Temple and Schur bounds for Fe₃Gd as a square

Site 1 is Gd³⁺ (s = 7/2); sites 2, 3, 4 are Fe³⁺ (s = 5/2). H = Σ J Sᵢ·Sⱼ over 4 bonds (model values, cm⁻¹):
J = 12 on 2–3
J = 9 on 3–4
J = 2 on 1–2, 1–4
Bound E(S), the lowest energy of total spin S, and find the ground state's spin.

Bounds are rounded outwards (lower ones down, upper ones up), and the squared elements w and the terms of Schur's sum are rounded up. Errors and differences come from the printed numbers.

With S(…) summing spins, H is H₀ = 9 S(2,4)·S₃ + 2 S₁·S(2,3,4) plus V = −2 S₁·S₃ + 3 S₂·S₃. If S(2,4) and S(2,3,4) have spins a and b, H₀ has Kambe's levels ε = −4.5 a(a+1) + 3.5 b(b+1) + S(S+1) − 55.125. Piece by piece,
  −2 S₁·S₃ ≥ −2×(7/2)×(5/2) = −17.5
  3 S₂·S₃ ≥ −3×(5/2)×(5/2 + 1) = −26.25
So V ≥ −17.5 − 26.25 = −43.75.

By Weyl, a sector's nth level is at least its nth ε − 43.75; ρ is this bound for n = 2. Its first Kambe state has ⟨H⟩ = η ≥ E, where each bond of V adds J × projection factors × the dot product of the groups it joins. V's squared elements w to other states follow from 6j symbols, and only nonzero ones are listed. Temple gives E ≥ η − Σw/(ρ − η) if η < ρ. The Schur complement gives E ≥ L if L < ρ and Σ w/(ε − 43.75 − L) ≤ η − L.

S = 1, 15 multiplets: (a, b) = (5, 5/2) at ε = −157.5, (5, 7/2) at −133, (4, 5/2) at −112.5, (5, 9/2) at −101.5, …
  η = −157.5 − 2×(−5/7)×(−45/4) + 3×(1/2)×(−15) = −2745/14, between −196.07143 and −196.07142, and ρ = −176.75.
  To (5, 7/2) at −133: w = 2²×405/98 < 16.531
  To (4, 5/2) at −112.5: w = 3²×275/144 < 17.188
  Temple: E ≥ −196.07143 − 33.719/19.32142 ≥ −197.817.
  Schur: L = −197.295 works, as 16.531/20.545 + 17.188/41.045 ≤ 0.80463 + 0.41876 = 1.22339 ≤ 1.22357.

S = 2, 22 multiplets: (a, b) = (5, 5/2) at ε = −153.5, (5, 7/2) at −129, (4, 3/2) at −126, (4, 5/2) at −108.5, …
  η = −153.5 − 2×(−5/7)×(−37/4) + 3×(1/2)×(−15) = −2649/14, between −189.2143 and −189.2142, and ρ = −172.75.
  To (5, 7/2) at −129: w = 2²×1125/98 < 45.92
  To (4, 5/2) at −108.5: w = 3²×275/144 < 17.19
  Temple: E ≥ −189.2143 − 63.11/16.4642 ≥ −193.048.
  Schur: L = −192.029 works, as 45.92/19.279 + 17.19/39.779 ≤ 2.3819 + 0.4322 = 2.8141 ≤ 2.8147.

S = 3, 26 multiplets: (a, b) = (5, 5/2) at ε = −147.5, (5, 7/2) at −123, (4, 3/2) at −120, (4, 5/2) at −102.5, …
  η = −147.5 − 2×(−5/7)×(−25/4) + 3×(1/2)×(−15) = −2505/14, between −178.9286 and −178.9285, and ρ = −166.75.
  To (5, 7/2) at −123: w = 2²×990/49 < 80.82
  To (4, 5/2) at −102.5: w = 3²×275/144 < 17.19
  Temple: E ≥ −178.9286 − 98.01/12.1785 ≥ −186.977.
  Schur: L = −184.054 works, as 80.82/17.304 + 17.19/37.804 ≤ 4.6706 + 0.4548 = 5.1254 ≤ 5.1254.

Diagonalization certifies −196.74289 ≤ E(1) ≤ −196.74288. Errors from that upper end, relative to η − E ≈ −196.07142 + 196.74288 = 0.67146, with Schur and Ritz keeping the lowest Kambe states exactly:
  Weyl: ≥ −201.25 (671%)
  Temple: ≥ −197.817 (160%)
  1 state: ≥ −197.295 (82%), ≤ −196.07142 (100%)
  2 states: ≥ −196.901 (24%), ≤ −196.473 (40%)
  3 states: ≥ −196.7496 (1.0%), ≤ −196.731 (1.8%)
  5 states: ≥ −196.7440 (0.17%), ≤ −196.7408 (0.31%)
  9 states: ≥ −196.74289 (<0.01%), ≤ −196.74288 (<0.01%)
Second-order perturbation theory, −196.07142 − 16.531/24.5 − 17.188/45 ≈ −197.128, is too low by 57% of η − E.

For other spins Weyl gives E(4) ≥ −183.25 from (5, 5/2), E(0) ≥ −178.75 from (5, 7/2), E(5) ≥ −173.25 from (5, 5/2), and no less for the rest. So S = 1 is lowest, by between −192.029 + 196.74288 = 4.71388 and −189.2142 + 196.74289 = 7.52869 cm⁻¹.